Cutting the anion of maleic anhydride into fragments: lower bounds in the Hubbard model

The neutral parent is C₄H₂O₃, with the SMILES O=C1C=CC(=O)O1. Its seven heavy atoms, numbered in that order, have one π orbital each, and the seven bonds are 1–2–3–4–5–6, 2–7 and 5–7. The Hamiltonian is H = −t Σ hᵢⱼ + Σ εᵢnᵢ + U Σ nᵢ↑nᵢ↓, where hᵢⱼ = Σσ (c†ᵢσ cⱼσ + h.c.) hops along a bond. Here t = 1 and U = 8, so energies are in units of t. The site energy εᵢ is −1 on oxygens 1 and 6, −6 on oxygen 7, and 0 elsewhere.

We bound E₀, the lowest energy of this finite lattice model with nine π electrons, using interacting pieces of at most five atoms.

Bounds are rounded outwards (lower ones down, upper ones up). Gaps and percentages come from the printed numbers.

From above, the best determinant found gives −0.912 and a Lanczos vector of spin 1/2 over 735 determinants gives E₀ ≤ −1.716, with a hopping energy of −4.85. For a lower bound, put xᵢ = nᵢ − 1 and qᵢ = xᵢ²/2. Since Σxᵢ = 2, the on-site terms equal 8Σqᵢ − x₁ − x₆ − 6x₇, and any multiple μ(Σxᵢ − 2) can be subtracted. If H is cut into pieces, E₀ is at least the sum of their lowest eigenvalues, each taken over all electron numbers N and spins S (Anderson's bound).

Start with the connected triples. Each term is shared equally among those of the nine pieces that contain it. Here μ = 2.4, which leaves a constant of 4.8. Like pieces share a row.

piece | how many | N, S | energy ≥
−0.5h₁₂ − (1/3)h₂₃ + 4q₁ + 1.6q₂ + 2q₃ − 1.7x₁ − 0.48x₂ − 0.6x₃ | 2 | 4, 0 | −0.472
−0.5h₁₂ − (1/3)h₂₇ + 4q₁ + 1.6(q₂ + q₇) − 1.7x₁ − 0.48x₂ − 1.68x₇ | 2 | 4, 0 | −1.353
−(1/3)h₂₃ − 0.5h₃₄ + 1.6q₂ + 2(q₃ + q₄) − 0.48x₂ − 0.6(x₃ + x₄) | 2 | 3, 1/2 | −0.497
−(1/3)(h₂₃ + h₂₇) + 1.6(q₂ + q₇) + 2q₃ − 0.48x₂ − 0.6x₃ − 1.68x₇ | 2 | 4, 0 | −1.191
−(1/3)(h₂₇ + h₅₇) + 1.6(q₂ + q₅ + q₇) − 0.48(x₂ + x₅) − 1.68x₇ | 1 | 4, 0 | −1.072

So E₀ ≥ 4.8 − 2×0.472 − 2×1.353 − 2×0.497 − 2×1.191 − 1.072 = −3.298. The pieces' ground states disagree: ⟨h₂₃⟩ is 0.61 in {2, 3, 4} but 1.19 in {2, 3, 7} (the symmetry-averaged trial state has 0.79), and ⟨q₂⟩ is 0.027 in {2, 3, 4} but 0.207 in {1, 2, 3} (the trial state has 0.109). Moving a little of a term to the piece where it contributes the higher energy raises the sum.

The next table tunes the shares, then adds a free-electron piece that spans the whole graph (its minimum is −Σ|one-electron levels|), and then lets overlapping pieces trade terms Sᵢ·Sⱼ, xᵢxⱼ and longer hops that cancel in the sum. Each entry has its own tuned μ. A piece that lies inside a larger one is dropped. A linking piece is a bond that those rings miss, with its neighbours if that makes at most six.

pieces | how many | atoms in each | equal | tuned | free piece | trades | gap/hopping energy | seconds
bonds | 7 | 2 | −4.053 | −3.554 | −3.358 | −3.358 | 34% | 0.2
stars (an atom and its neighbours) | 5 | 3–4 | −2.853 | −2.230 | −2.230 | −2.177 | 9.5% | 0.3
connected triples | 9 | 3 | −3.240 | −2.376 | −2.376 | −2.327 | 13% | 0.7
pentagons with linking pieces | 3 | 4–5 | −2.442 | −2.058 | −2.058 | −2.046 | 6.8% | 0.8
connected sets of four | 11 | 4 | −2.881 | −2.044 | −2.044 | −1.970 | 5.2% | 1.7
bonds with all their neighbours | 5 | 4–5 | −2.490 | −1.885 | −1.885 | −1.847 | 2.7% | 1.4

For the bonds with all their neighbours, the three steps remove 78%, 0% and 5% of the equal shares' gap. The connected sets of four end above the pentagons with linking pieces, although the latter have up to five atoms.

Here is a whole certificate on the bonds with all their neighbours, with the shares from the column “trades” rounded. Here μ = 2.52, which leaves a constant of 5.04. Copies are images under the symmetry (1↔6, 2↔5, 3↔4). A piece's slack is its mean in the symmetry-averaged trial state less its bound.

piece | copies | N, S | energy ≥ | slack
−0.88h₁₂ + 0.03(h₁₃ + h₄₇) − 0.07h₁₇ − 0.77h₂₃ + 0.07h₂₄ − 0.43h₂₇ − 0.44h₃₄ − 0.01h₃₇ + 6.98q₁ + 6.61q₂ + 5.17q₃ + 1.7q₄ + 1.79q₇ − 2.87x₁ − 1.9x₂ − 1.45x₃ − 0.39x₄ − 1.05x₇ − 0.15x₁x₂ − 0.01x₁x₃ − 0.18x₁x₇ + 0.24x₂x₃ − 0.05x₂x₄ − 0.12x₂x₇ − 0.14x₃x₄ − 0.03x₃x₇ − 0.11x₄x₇ − 0.1(S₁·S₂ + S₁·S₃ + S₂·S₃) − 0.76S₁·S₇ + 0.06S₂·S₄ − 0.61S₂·S₇ − 0.08S₃·S₄ − 0.5S₃·S₇ + 0.13S₄·S₇ | 2 | 6, 1 | −0.951 | 0.043
−0.12h₁₂ − 0.03h₁₃ + 0.06h₁₇ − 0.11h₂₃ − 0.01(h₂₅ + h₃₅) − 0.22h₂₇ − 0.02h₃₇ − 0.33h₅₇ + 1.02q₁ + 1.05q₂ + 0.18q₃ + 0.06q₅ + 2.21q₇ − 0.65(x₁ + x₂) − 0.19x₃ + 0.12x₅ − 3.12x₇ + 0.15x₁x₂ + 0.01(x₁x₃ + x₂x₅) + 0.18x₁x₇ − 0.08x₂x₃ + 0.31x₂x₇ − 0.02x₃x₅ + 0.14x₃x₇ − 0.19x₅x₇ + 0.1(S₁·S₂ + S₁·S₃) + 0.76S₁·S₇ + 0.09S₂·S₃ + 0.04S₂·S₅ + 0.47S₂·S₇ + 0.37S₃·S₇ + 0.14S₅·S₇ | 2 | 7, 1/2 | −2.278 | 0.020
−0.12(h₂₃ + h₃₄ + h₄₅) − 0.06(h₂₄ + h₃₅) + 0.02h₂₅ + 0.28(q₂ + q₅) + 0.95(q₃ + q₄) − 0.09(x₂ + x₅) − 0.49(x₃ + x₄) − 0.16(x₂x₃ + x₄x₅) + 0.07(x₂x₄ + x₃x₅) − 0.02x₂x₅ + 0.28x₃x₄ + 0.01(S₂·S₃ + S₄·S₅) − 0.06(S₂·S₄ + S₃·S₅) − 0.08S₂·S₅ + 0.16S₃·S₄ | 1 | 6, 1 | −0.260 | 0.023
0.01(h₁₇ + h₆₇) − 0.02(h₂₇ + h₅₇) − 0.18x₇ | 1 | free | −0.191 | 0.004

So E₀ ≥ 5.04 − 2×0.951 − 2×2.278 − 0.260 − 0.191 = −1.869. The slacks of all copies add up to 0.153, which is this certificate's gap, and 56% of that lies in the piece on {1, 2, 3, 4, 7} and its image. The best entry in the table of all the cuts gives −1.847 ≤ E₀ ≤ −1.716.